Quantum free energy of a crystal with the caesium chloride structure at T = 1/4

An infinite crystal has lattice vectors (2, 0, 0), (0, 2, 0) and (0, 0, 2), with A of mass 4 at (0, 0, 0) and B of mass 1 at (1, 1, 1). Each pair along a unit vector n has energy ½κ(n·(u − u′))² in its displacements, with κ = 4 at distance √3, κ = 2 at distance 2 and κ = 1 at distance 2√2. With ħ and Boltzmann's constant 1, bound W, the excess of the quantum over the classical free energy per mode.

Bounds are rounded outwards (lower ones down, upper ones up), and the gaps between them come from the printed numbers.

W is the mean of g = T ln(sinh y/y), y = 2√x, over the eigenvalues x = ω² of D, the matrix of force constants with each row divided by the mass of its site. As a sum of T ln(1 + x/ν²) over Matsubara frequencies ν, g(x) has derivatives of alternating sign. Since (a − b)² ≤ 2a² + 2b² for each spring, x is at most twice the highest ω² of one atom with the rest clamped, so x ≤ 112/3.

Site A has eight springs of 4 to mass 1, six springs of 2 to mass 4 and twelve springs of 1 to mass 4, so its own block of D has eigenvalues 14/3, 14/3, 14/3 and it adds to tr D² 3×(14/3)² + 8×4 + 6×1/4 + 12×1/16 = 1195/12.
Site B has eight springs of 4 to mass 4, six springs of 2 to mass 1 and twelve springs of 1 to mass 1, so its own block of D has eigenvalues 56/3, 56/3, 56/3 and it adds to tr D² 3×(56/3)² + 8×4 + 6×4 + 12×1 = 3340/3.

For k = 0, 1, …, the moments mₖ = ⟨xᵏ⟩ begin 1, 35/3, 14555/72, 6944075/1728, 387467495/4608, then about 1.81005×10⁶. The means of (112/3 − x)xᵏ begin 77/3, 16805/72, 6097205/1728, then about 65940.5, 1.32916×10⁶. These means, and the rules and series below, use the unrounded moments.

A Gauss, Radau or Lobatto rule replaces the spectrum by a few weighted nodes with the same moments up to order K, fixing none, one or both ends of x's range as nodes. The others are the roots of a polynomial that is orthogonal under the weight which vanishes at those ends. The rule integrates a Hermite interpolant of g, whose remainder has one sign, so rules with a node at 0 give lower bounds and the others upper bounds.
K = 1: Lobatto gives (11/16) g(0) + (5/16) g(112/3), so W ≥ 0.704.
   Gauss gives g(35/3), so W ≤ 1.055.
K = 2: Radau gives (951/2911) g(0) + 0.6733 g(2911/168), so W ≥ 0.927.
   Radau gives 0.9089 g(9.094) + 0.09111 g(112/3) ≈ 0.805 + 0.206, so W ≤ 1.011.
K = 3: Lobatto gives 0.2739 g(0) + 0.6950 g(15.12) + 0.03108 g(112/3) ≈ 0 + 0.874 + 0.070, so W ≥ 0.944.
   Gauss, from the roots of 22824x² − 573735x + 2079640, gives 0.5552 g(4.392) + 0.4448 g(20.75) ≈ 0.287 + 0.690, so W ≤ 0.977.
K = 4: Radau, from the roots of x² − 28.0247x + 141.146, gives 0.1158 g(0) + 0.49076 g(6.5827) + 0.39344 g(21.442) ≈ 0 + 0.34388 + 0.62381, so W ≥ 0.9676.
   Radau, from the roots of x² − 24.078x + 81.484, gives 0.5285 g(4.073) + 0.46675 g(20.005) + 0.004729 g(112/3) ≈ 0.2573 + 0.7073 + 0.0107, so W ≤ 0.9753.

Gaps are relative to the last row's midpoint, W ≈ 0.973, and some odd K are skipped.
K | W ≥ | W ≤ | gap/W
5 | 0.9703 | 0.9739 | 0.37%
6 | 0.97294 | 0.97377 | 0.085%
7 | 0.97307 | 0.97348 | 0.042%
8 | 0.97322 | 0.97342 | 0.021%
10 | 0.973316 | 0.973351 | 0.0036%
12 | 0.9733310 | 0.9733404 | 0.00097%
These rules and 12 exact moments took 1 s. The Wigner–Kirkwood series begins with about 1.9444 − 4.4923 + 22.680 − 142.37 ≈ −122.2, with growing terms. Over a range of T, K = 8 gives:
T | W ≥ | W ≤
1 | 0.431972 | 0.431973
1/2 | 0.700486 | 0.700491
1/4 | 0.97322 | 0.97342
1/8 | 1.1924 | 1.1936
1/16 | 1.3445 | 1.3469

Doubling the mass of every B changes the moments to 1, 7, 4439/72, 118411/192, 91433221/13824, …, and K = 12 then gives 0.7048299 ≤ W′ ≤ 0.7048306. The reduced isotopic partition-function ratio r per B has ln r = 6(W − W′)/T, so 6.44400 ≤ ln r ≤ 6.44426, where Bigeleisen and Mayer's first-order formula gives 18.7.